Quantum bond vibrations in a C₁₆H₁₀²⁺ skeleton with one four-membered ring, one five-membered ring, one six-membered ring and one seven-membered ring

In a Su–Schrieffer–Heeger model without Coulomb terms, 14 π electrons in all, each of spin ½, move on 16 carbon atoms, bonded along 1–2–3–4–5–6–1, 2–16–15–14–3, 4–11–12–13–10–11, 5–7–8–9–10. The one-electron matrix h has −t on each of the 19 bonds, and each t is the coordinate of its own untruncated oscillator, with the potential (t − 1)²/κ and the quantum ω. In units of an unstrained bond's hopping, κ = 0.6 and ω = 0.05. Enclose the ground energy E, counted from the free oscillators' zero-point energy.

Bounds are rounded outwards (lower ones down, upper ones up), and both terms of a bond's energy are rounded so as to lower it. The tables' gaps come from the printed numbers.

At t = 1, det(x + h) = x¹⁶ − 19x¹⁴ + 141x¹² − 2x¹¹ − 523x¹⁰ + 22x⁹ + 1030x⁸ − 84x⁷ − 1051x⁶ + 136x⁵ + 496x⁴ − 92x³ − 80x² + 18x + 1. The occupied Hückel levels are −2.525, −2.172, −1.780, −1.422, −1.262, −0.800, −0.467, which before rounding give −20.855. A Lewis structure that doubles 1–6, 2–16, 3–4, 5–7, 8–9, 10–13, 11–12, at t = 1.6, gives E ≤ −7·2.6 = −18.2.

At any geometry the electrons' energy is at least −tr|X| − 2μ, with X = h − μ, and tr|X| ≤ tr(A + XA⁻¹X)/2 for every matrix A > 0. That is quadratic in the t's, so H lies above a set of softened harmonic oscillators. For μ = 0 and a diagonal A, each atom adds −A/2. A bond gains −ct², with c the mean of 1/A on its two atoms, and its ground energy is −c/(1 − κc) + (ω/2)(√(1 − κc) − 1).
A = 2.1, as in McClelland's bound, gives E ≥ −16·1.05 − 19(0.6667 + 0.0039) = −29.5414. Better, take A = 2 on the ten atoms with two bonds and 2.4 on the six atoms with three bonds:
six bonds of type 2–2: c = 1/2, 1 − κc = 7/10, energy −0.7143 − 0.0041
eight bonds of type 2–3: c = 11/24, 1 − κc = 29/40, energy −0.6322 − 0.0038
five bonds of type 3–3: c = 5/12, 1 − κc = 3/4, energy −0.5556 − 0.0034
So E ≥ −(10·2 + 6·2.4)/2 − 6·0.7184 − 8·0.636 − 5·0.559 = −29.3934.

From above, relaxing the bonds to t = 1 + κp, with p the bond order, moves the levels to −3.31, −2.85, −2.39, −1.94, −1.74, −1.09, −0.69, at an elastic cost of 3.593. From the unrounded levels, that determinant gives E ≤ −24.411, and mixing in states with one phonon and one electron–hole pair gives E ≤ −24.451 (40 ms). The unrounded levels' HOMO–LUMO gap goes from 0.125 to 0.299. The tables give upper minus lower bound relative to the upper bound's gain over Hückel, here 3.596. The choice A = |X|, with μ at the Fermi level, makes the inequality exact at one geometry. At the relaxed one its diagonal is 1.79, 2.06, 1.97, 2.07, 2.10, 1.77, 1.73, 1.81, 1.78, 1.96, 1.89, 1.59, 1.54, 1.66, 1.78, 1.58. The first two rows are worked above, and the last bound is a separate certificate with a full matrix A.
A | E ≥ | gap
a number | −29.5414 | 142%
by number of bonds | −29.3934 | 137%
|X| with every t ≈ 1.33 | no bound: the oscillators are unstable | undefined
|X| at the relaxed geometry | no bound: the oscillators are unstable | undefined
optimized (70 ms) | −24.725 | 7.6%

The optimized A leaves frequencies of 0.07 to 0.87 times ω. Against the determinant it loses 0.314, 40% of that in the potential's minimum and 60% in zero-point energy, while the phonon admixture gains 0.040. Uncertified:
bonds | Hückel p | relaxed t | mean t in the lower bound
1–2 | 0.55 | 1.31 | 1.35
1–6 | 0.70 | 1.44 | 1.40
2–3 | 0.43 | 1.25 | 1.28
2–16 | 0.61 | 1.39 | 1.28
3–4 | 0.60 | 1.40 | 1.34
3–14 | 0.49 | 1.23 | 1.28
4–5 | 0.43 | 1.24 | 1.26
4–11 | 0.49 | 1.28 | 1.31
5–6 | 0.57 | 1.33 | 1.34
5–7 | 0.57 | 1.35 | 1.33
7–8 | 0.62 | 1.38 | 1.38
8–9 | 0.64 | 1.37 | 1.37
9–10 | 0.60 | 1.39 | 1.37
10–11 | 0.33 | 1.19 | 1.25
10–13 | 0.50 | 1.26 | 1.22
11–12 | 0.54 | 1.32 | 1.25
12–13 | 0.49 | 1.33 | 1.39
14–15 | 0.72 | 1.48 | 1.38
15–16 | 0.56 | 1.29 | 1.38

one change | range of relaxed t | E ≥, relaxed A | E ≥, optimized A | E ≤ | gap
ω = 0.03 | as above | unstable | −24.650 | −24.436 | 6.0%
ω = 0.3 | as above | unstable | −25.528 | −24.601 | 25%
ω = 0.5 | as above | unstable | −26.058 | −24.692 | 36%
ω = 1 | as above | unstable | −27.207 | −24.865 | 58%
κ = 0.1 | 1.03 to 1.07 | −21.506 | −21.501 | −21.453 | 8.0%
κ = 0.2 | 1.06 to 1.15 | −22.157 | −22.141 | −22.051 | 7.5%
κ = 0.3 | 1.10 to 1.22 | unstable | −22.779 | −22.649 | 7.2%
κ = 1.2 | 1.14 to 2.15 | unstable | −28.786 | −28.176 | 8.3%
κ = 1.5 | 1.16 to 2.45 | unstable | −30.885 | −30.121 | 8.2%